Relaxation rate of a birth–death process with cooperatively repressed production

A count n = 0, 1, 2, … rises by one at rate b(n) = 3n + 50/(n² + 1) (division + cooperatively repressed production) and falls by one at rate d(n) = 6n + 6 min(n, 2) (decay + service). Bound the generator's gap Δ, with no cut-off on n.

Bounds are rounded outwards (lower ones down, upper ones up), and the constant B in Hardy's inequality is rounded up. Percentages come from the printed bounds.

For any observable f, the differences f(n+1) − f(n) decay under a tridiagonal matrix whose row n is −d(n), a(n) = b(n) + d(n+1), −b(n+1). Constants drop out, so its lowest level is Δ. A positive trial vector with successive ratios v(n) gives Chen's Barta-type bound Δ ≥ inf κ(n), κ = a(n) − d(n)/v(n−1) − b(n+1)v(n).
With v = 1, κ = (3n⁴ + 6n³ + 9n² + 106n + 56)/[(n² + 1)(n² + 2n + 2)] for n ≥ 2, and runs 34, 24, 8, 86/17, 4.02, 3.57, …. Its infimum is the limit n → ∞, so Δ ≥ 3.
With v = 3/2, κ = (n⁵ + 13n⁴ + 25n³ − 15n² + 224n + 72)/[2(n² + 1)(n² + 2n + 2)] for n ≥ 2, and runs 20, 20, 9, 129/17, 7.557, 7.896, 309/37, …. Its least value is at n = 4, so Δ ≥ 7.55.

From π(n+1)/π(n) = b(n)/d(n+1), the equilibrium π runs 0.070, 0.294, 0.343, 0.183, 0.071, 0.025, 0.0089, 0.0032, …, with median 2. Hardy's inequality gives Δ ≥ 1/(4B), where B is the largest product of a tail's probability and the resistance Σ1/(πb) between it and the median. From the unrounded π, the largest on each side are 0.3642 × 0.1216 for n ≤ 1 and 0.1104 × 0.5732 for n ≥ 4. So Δ ≥ 1/(4 × 0.0633) ≥ 3.94.

To force κ ≥ x, take p(n) = b(n+1)v(n) from the pivots p(n) = a(n) − x − b(n)d(n)/p(n−1). Long values of b, d and a are shown to five digits, but used unrounded:
n | b | d | a | p at x = 9.5, rounded down | at 9.6, up
0 | 50 | 0 | 62 | 52.5 | 52.4
1 | 28 | 12 | 52 | 36.1 | 35.99
2 | 16 | 24 | 46 | 25.86 | 25.74
3 | 14 | 30 | 50 | 24.25 | 24.09
4 | 254/17 | 36 | 968/17 | 25.26 | 25.02
5 | 220/13 | 42 | 844/13 | 27.28 | 26.92
6 | 716/37 | 48 | 2714/37 | 29.8 | 29.25
7 | 22 | 54 | 82 | 32.63 | 31.79
8 | 322/13 | 60 | 1180/13 | 35.72 | 34.43
9 | 1132/41 | 66 | 4084/41 | 39.09 | 37.09
10 | 3080/101 | 72 | 108.50 | 42.82 | 39.7
11 | 2038/61 | 78 | 7162/61 | – | 42.17
12 | 1054/29 | 84 | 3664/29 | – | 44.35
13 | 668/17 | 90 | 2300/17 | – | 45.96
14 | 8324/197 | 96 | 144.25 | – | 46.4
15 | 5110/113 | 102 | 153.22 | – | 44.22
16 | 48.195 | 108 | 162.19 | – | 34.89
17 | 1484/29 | 114 | 4964/29 | – | −5.628
As p(10) ≥ (5/4)b(11), continue with v = 5/4. Then κ(11 + j) − 9.5 ≥ (9j⁵ + 416j⁴ + 7247j³ + 56402j² + 167946j + 27880)/[20(j² + 22j + 122)(j² + 24j + 145)] ≥ 0, so Δ ≥ 9.5. The pivot −5.628 shows that a finite block has a level at or below 9.6, so Δ ≤ 9.6.

The same two tests, with x optimized:
pivots kept | tail v | Δ ≥ | Δ ≤ | width over the best upper bound | seconds
4 | 13/9 | 7.57 | 18.2 | 111% | 0.1
8 | 7/5 | 9.25 | 11.0 | 18% | 0.1
12 | 11/9 | 9.556 | 9.83 | 2.9% | 0.1
16 | 7/6 | 9.5747 | 9.620 | 0.47% | 0.1
20 | 9/8 | 9.57721 | 9.5833 | 0.064% | 0.1
24 | 11/10 | 9.57738 | 9.57811 | 0.0076% | 0.1
28 | 11/10 | 9.57739 | 9.57748 | <0.001% | 0.1

So 9.57739 ≤ Δ ≤ 9.57748, a width of under 0.001% of the upper bound. Hardy reaches 41% of that bound, and v = 3/2 reaches 79%. The test function n has ⟨b⟩/Var n ≈ 21.6/1.58, about 1.43 times that bound (uncertified).